An electron and a repulsive charge in a spherical cavity with a harmonic potential and a Neumann wall: Temple and Lehmann bounds

In effective atomic units, H = −½∇² + 1/r + 0.0002r² acts in the 3D continuum region r < 10, with ∂ψ/∂r = 0 at r = 10. Enclose E, the lowest level with ℓ = 1. Levels are counted within that sector.

Bounds, including intermediate ones, are rounded outwards (lower ones down, upper ones up). Gaps and percentages come from the printed numbers.

If E < ρ ≤ E₂, the second level, then (H − E)(H − ρ) ≥ 0. That gives Temple's E ≥ ⟨H⟩ − variance/(ρ − ⟨H⟩) whenever ⟨H⟩ < ρ. Since 1/r + 0.0002r² ≥ 0.12, and the second level without it is at least 0.1764, E₂ ≥ 0.2964. Rounding down, take ρ = 0.29.

Put r = 10x and write the radial function as r f(x). On 0 < x < 1,
  Hf = [−x f″ − 4f′ + (20 + 4x³)f]/(200x).
The measure is x⁴ dx, and f needs f′(1) = −f(1). The first three basis functions are
  f₁ = 2 − x,  Hf₁ = (11/50)/x − 1/10 + (1/25)x² − (1/50)x³
  f₂ = 3x − 2x²,  Hf₂ = −(3/50)/x + 2/5 − (1/5)x + (3/50)x³ − (1/25)x⁴
  f₃ = 4x² − 3x³,  Hf₃ = −1/5 + (67/100)x − (3/10)x² + (2/25)x⁴ − (3/50)x⁵
i, j | ⟨fᵢ, fⱼ⟩ | ⟨fᵢ, Hfⱼ⟩ | ⟨Hfᵢ, Hfⱼ⟩
1, 1 | 29/105 | 1459/31500 | 40693/4950000
1, 2 | 1/4 | 2563/63000 | 462037/69300000
2, 2 | 29/126 | 41/1100 | 54479/9009000
1, 3 | 19/84 | 9971/277200 | 5025487/900900000
2, 3 | 19/90 | 983/28875 | 1231733/225225000
3, 3 | 97/495 | 1921/60060 | 4768529/900900000

Alone, f₁ has ⟨H⟩ = 1459/8700 ≈ 0.16770 and variance 0.001641. Subtracting 0.001641/0.1223 ≈ 0.01342 gives E ≥ 0.1542.
The 2×2 secular equation ε² − 0.574599ε + 0.0667907 ≈ 0 has roots 0.16180 and 0.41280 (rounded up), so E ≤ 0.16180. Lehmann's vector, which maximizes the Temple bound, is near
  f = f₂ = 3x − 2x²,
  Hf = −(3/50)/x + 2/5 − (1/5)x + (3/50)x³ − (1/25)x⁴,
with ⟨H⟩ = 2583/15950 ≈ 0.1619436 and variance 4.8212e-5. Subtracting 4.8212e-5/0.12806 ≈ 0.0003765 gives E ≥ 0.161567.
The 3×3 secular equation ε³ − 1.294616ε² + 0.4708856ε − 0.04652868 ≈ 0 has roots 0.16177, 0.38420 and 0.74866 (rounded up), so E ≤ 0.16177. Lehmann's vector is near
  f = 3f₂ + f₃ = 9x − 2x² − 3x³,
  Hf = −(9/50)/x + 1 + (7/100)x − (3/10)x² + (9/50)x³ − (1/25)x⁴ − (3/50)x⁵,
with ⟨H⟩ ≈ 0.1617686 and variance 1.362e-5. Subtracting 1.362e-5/0.1282 ≈ 0.0001062 gives E ≥ 0.161662.

More polynomials close the gap, which is given relative to Δ = E₂ − E ≈ 0.220:
functions | Ritz upper | Temple with Ritz's vector | Lehmann lower | gap/Δ | seconds
1 | 0.168 | 0.154 | 0.154 | 0.064 | 0.001
2 | 0.16180 | 0.16146 | 0.16158 | 0.0010 | 0.002
3 | 0.161767 | 0.161651 | 0.161667 | 4.5e-4 | 0.003
4 | 0.1617532 | 0.1617483 | 0.1617494 | 1.7e-5 | 0.005
6 | 0.161752848 | 0.161752831 | 0.161752835 | 5.9e-8 | 0.008

The lower bound that each floor gives, with three functions (the last is min Hψ/ψ for a polynomial with one node):
floor | ρ | Lehmann
potential's minimum | 0.2964 | 0.1616730
local energy | 0.381 | 0.1617358
At ρ = 0.29, raising the lower bound from 0.161667 to 0.161752835 closes 86% of the 3-function gap.

Local-energy bounds on the same level with ∂ψ/∂r = −σψ at r = 10:
σ | lower | upper
0 | 0.16175 | 0.16176
0.1 | 0.18172 | 0.18173
1 | 0.24823 | 0.24824
∞ (ψ = 0) | 0.28066 | 0.28067